Sturmian bounds for H₈⁷⁺ as a square antiprism

Nuclei 1–4 (charge 1) are at height z = 1.5, 1.75 from the z axis, at azimuths 0°, 90°, 180° and 270°; nuclei 5–8 (charge 1) are at height z = −1.5, 1.75 from the z axis, at azimuths 45°, 135°, 225° and 315°. They are held fixed. An electron in ℝ³, at distances r₁, …, r₈ from them, has H = −½Δ − 1/r₁ − … − 1/r₈ in atomic units. We enclose its ground energy E.

Bounds are rounded outwards (lower ones down, upper ones up). Gaps come from the printed bounds.

The point group D₄d makes all 8 sites equivalent. The table gives the distances Rᵢⱼ, the potential of the other charges Zⱼ, and ⟨H⟩ (rounded up) in each nucleus's own 1s orbital. Distances, overlaps and matrices are shown rounded, but used unrounded.
site | to 1 | to 2 | to 3 | to 4 | to 5 | to 6 | to 7 | to 8 | Σ Zⱼ/Rᵢⱼ | 1s energy
1 | 0 | 2.47 | 3.5 | 2.47 | 3.29 | 4.41 | 4.41 | 3.29 | 2.16 | −2.63
Site 1 gives E ≤ −2.63, and merging all 8 units of charge gives E ≥ −32.

In the inner product of −½Δ + k²/2, k/rᵢ = Σₙ Pᵢₙ/n, where Pᵢₙ projects on the n² Sturmians of shell n about site i (hydrogen orbitals, all with exponent k). So H ≥ −k²/2 exactly when K = Σ ZᵢPᵢₙ/n is at most k (Birman–Schwinger). Past shell N, replacing 1/n by 1/(N+1) raises K and gives a lower bound on E, while replacing it by 0 gives an upper bound. As Σₙ Pᵢₙ = 1, either leaves a finite matrix.

For N = 1, K ≤ 4 + ½Σ ZᵢPᵢ₁, and that sum's nonzero eigenvalues are those of Mᵢⱼ = S(Rᵢⱼ)Zⱼ, with the overlap S(R) = (1+kR)e^(−kR). For a positive v, the top one lies between the least and greatest (Mv)ᵢ/vᵢ (Collatz–Wielandt). At k = 4.6, S(2.47) = 0.00014 and the rest are under 0.0005. Each row sums to 1 + 2×0.00014 + …, which unrounded is at most 1.001. So K ≤ 4 + 1.001/2 ≤ 4.6, and E ≥ −10.58.
For the upper bound, K ≥ Σ ZᵢPᵢ₁. At k = 1.4, S(2.47) = 0.140, S(3.29) = 0.056, S(3.5) = 0.044 and S(4.41) = 0.015. Each row sums to 1 + 2×0.140 + 2×0.056 + 0.044 + 2×0.015, which unrounded is at least 1.465. So K reaches 1.465 ≥ 1.4, and E ≤ −0.98.

More shells, with k tuned, give these bounds in interval arithmetic. Only functions invariant under D₄d are needed, as the ground state is positive.
N | functions | tail 8/(N+1) | lower | upper | gap/(−E) | time
1 | 1 | 4 | −10.2 | −1.0 | 296% | 10 ms
2 | 4 | 8/3 | −5.57 | −1.55 | 130% | 10 ms
3 | 10 | 2 | −3.88 | −2.15 | 56% | 10 ms
4 | 20 | 8/5 | −3.29 | −2.65 | 21% | 10 ms
6 | 56 | 8/7 | −3.131 | −3.055 | 2.4% | 20 ms
8 | 120 | 8/9 | −3.114 | −3.088 | 0.84% | 30 ms
12 | 364 | 8/13 | −3.1067 | −3.1002 | 0.21% | 0.2 s
16 | 816 | 8/17 | −3.1053 | −3.1025 | 0.090% | 0.8 s
20 | 1540 | 8/21 | −3.1049 | −3.1033 | 0.052% | 3.8 s
From N = 12 to 20 the gap falls like N^−2.7. The upper bound passes site 1's −2.63 by N = 4. An uncertified Ritz calculation in 380 Gaussians gives −3.1042.

A cut only misprices the weight beyond it. Here, uncertified, are the N = 20 trial state's weights ⟨Pᵢₙ⟩ in percent, the Gaussians' ⟨1/rᵢ⟩ = −∂E/∂Zᵢ, and the same derivative of the N = 2 lower bound.
site | n=1 | 2 | 3 | 4 | 5 | 6 | n>6 | ⟨1/rᵢ⟩ | at N=2
1 | 5.3 | 11.5 | 21.3 | 27.1 | 20.5 | 8.9 | 5.4 | 0.436 | 1.38
So ⟨−½Δ⟩ ≈ −3.104 + 8×0.436 ≈ 0.38.

Multiplying every length by t, at N = 16, with the nuclear repulsion U ≥ 8.624/t:
t | E | gap/(−E) | E + U at least
0.25 | [−9.5715, −9.5701] | 0.015% | 24.9
0.5 | [−5.5995, −5.5979] | 0.029% | 11.6
0.75 | [−3.9848, −3.9827] | 0.053% | 7.51
1 | [−3.1053, −3.1025] | 0.090% | 5.51
1.25 | [−2.5522, −2.5482] | 0.16% | 4.34
1.5 | [−2.1734, −2.1677] | 0.26% | 3.57
2 | [−1.696, −1.682] | 0.83% | 2.61
E rises with t (Lieb–Simon), so each row's lower bound holds out to the next, starting from −32 at t = 0. That keeps E + U above hydrogen's −0.5 for all t ≤ 2.